Closed-walk bounds for the Γ-matrix Kitaev model on the pendant-spin honeycomb lattice, K = (1, 1)

Spins 3/2, each with five anticommuting Hermitian matrices Γ that square to 1, sit on the infinite honeycomb lattice with one extra site hanging from every site. Its 2D cell has four sites (A1, A2, B1, B2), and A2(−1,0) is A2 shifted by (−1,0) cells. Each cell's five bonds form two symmetry classes:
class 1, K₁ = 1: A1–A2, A1–A2(−1,0), A1–A2(0,−1) (making a connected net)
class 2, K₂ = 1: A1–B2, A2–B1 (to the pendant sites, making dimers)
A site uses a different Γ for each of its bonds in H = Σ K ΓᵢΓⱼ. Bound the ground-state energy per site, e, without assuming a flux sector.

Bounds are rounded outwards (lower ones down, upper ones up). Gaps come from the printed bounds.

Kitaev's mapping turns H into free Majorana fermions with conserved bond signs uᵢⱼ = −uⱼᵢ = ±1. For the best signs, e = −⟨|ε|⟩/2, averaged over the eigenvalues ε of Mᵢⱼ = iKuᵢⱼ. Row sums show |ε| ≤ 4. The moments μₙ = ⟨εⁿ⟩ count closed walks, and odd loops cancel against their reverses. Let w₁, w₂ be the mean product of iu around these loops, from −1 (π flux) to 1:
w₁: A1–A2–A1(1,0)–A2(1,−1)–A1(1,−1)–A2(0,−1), one hexagon a cell
w₂: A1–A2–A1(0,1)–A2(0,1)–A1(1,1)–A2(1,0)–A1(1,0)–A2(1,−1)–A1(1,−1)–A2(0,−1), three decagons a cell
With ΣK² = 4 at A1 and 1 at B1,
  μ₂ = 5/2
  μ₄ = 29/2
  μ₆ = 103 + 3w₁
  μ₈ = 1589/2 + 72w₁
  μ₁₀ = 12845/2 + 1125w₁ + 15w₂

Cauchy–Schwarz gives e ≥ −√μ₂/2 ≥ −0.7906. An even polynomial that touches t = |ε| from above at 1 and 3 uses more:
  171 + 235t² − 23t⁴ + t⁶ − 384t = (t − 1)²(t − 3)²(19 + 8t + t²) ≥ 0.
Averaging gives 384⟨|ε|⟩ ≤ 528 + 3w₁, which is at most 531, at w₁ = 1. So e ≥ −177/256 > −0.6915.

For a trial sector, take u = 1 along each bond as listed. Then w₁ = 1 and w₂ = 1, and this sector has μ₄ = 29/2 and μ₆ = 106. Hölder's inequality gives e ≤ −√(μ₂³/μ₄)/2 ≤ −0.5190, and polynomials under |ε| of degree 8, 12, 16, 20 and 60 give −0.5832, −0.6078, −0.6264, −0.6388 and −0.6518. An uncertified band sum is −0.6520.

Any even polynomial above |ε| on [0, 4] bounds e from below once every loop is given its worst flux. A linear program picks one of each degree, and Sturm's theorem checks it. The last two columns describe the uncertified optimum, and like the gap they use the loop relations.
degree | loop types | e ≥ | with loop relations | relative gap to −0.6518 | touches at t | w₁, w₂
2 | 0 | −0.7906 | −0.7906 | 21% | 1.6 | –
4 | 0 | −0.7441 | −0.7441 | 14% | 1.4, 4.0 | –
6 | 1 | −0.6881 | −0.6881 | 5.6% | 0.9, 2.8 | 1
8 | 1 | −0.6797 | −0.6797 | 4.3% | 0.9, 2.6, 4.0 | 1
10 | 2 | −0.6636 | −0.6636 | 1.8% | 0.7, 2.1, 3.0 | 0.34, 1
12 | 3 | −0.6612 | −0.6611 | 1.4% | 0.6, 2.0, 2.9, 4.0 | 0.39, 1
14 | 7 | −0.6569 | −0.6566 | 0.74% | 0.6, 1.7, 2.6, 3.1 | 0.10, 0.10
16 | 10 | −0.6560 | −0.6558 | 0.61% | 0.6, 1.6, 2.5, 3.0, 4.0 | 0.20, 0.20
18 | 25 | −0.6547 | −0.6543 | 0.38% | 0.5, 1.5, 2.2, 2.8, 3.2 | 0.57, 0.14
20 | 44 | −0.6544 | −0.6539 | 0.32% | 0.5, 1.4, 2.1, 2.8, 3.2, 4.0 | 0.75, 0.50
Two loops of type 1 merge into one of type 2, whose sign is their product. That relation requires 2w₁ − w₂ ≤ 1. Without the relations, the optimum at degree 18 has w₁ = 1 and w₂ = −0.79, which makes the left side 2.79.

The best lower bound is the table's entry for degree 20 with loop relations, from a separate polynomial that isn't printed. So −0.6539 ≤ e ≤ −0.6518. The 0.0021 between the bounds is too wide for this energy argument to fix the sign of w₁ or w₂.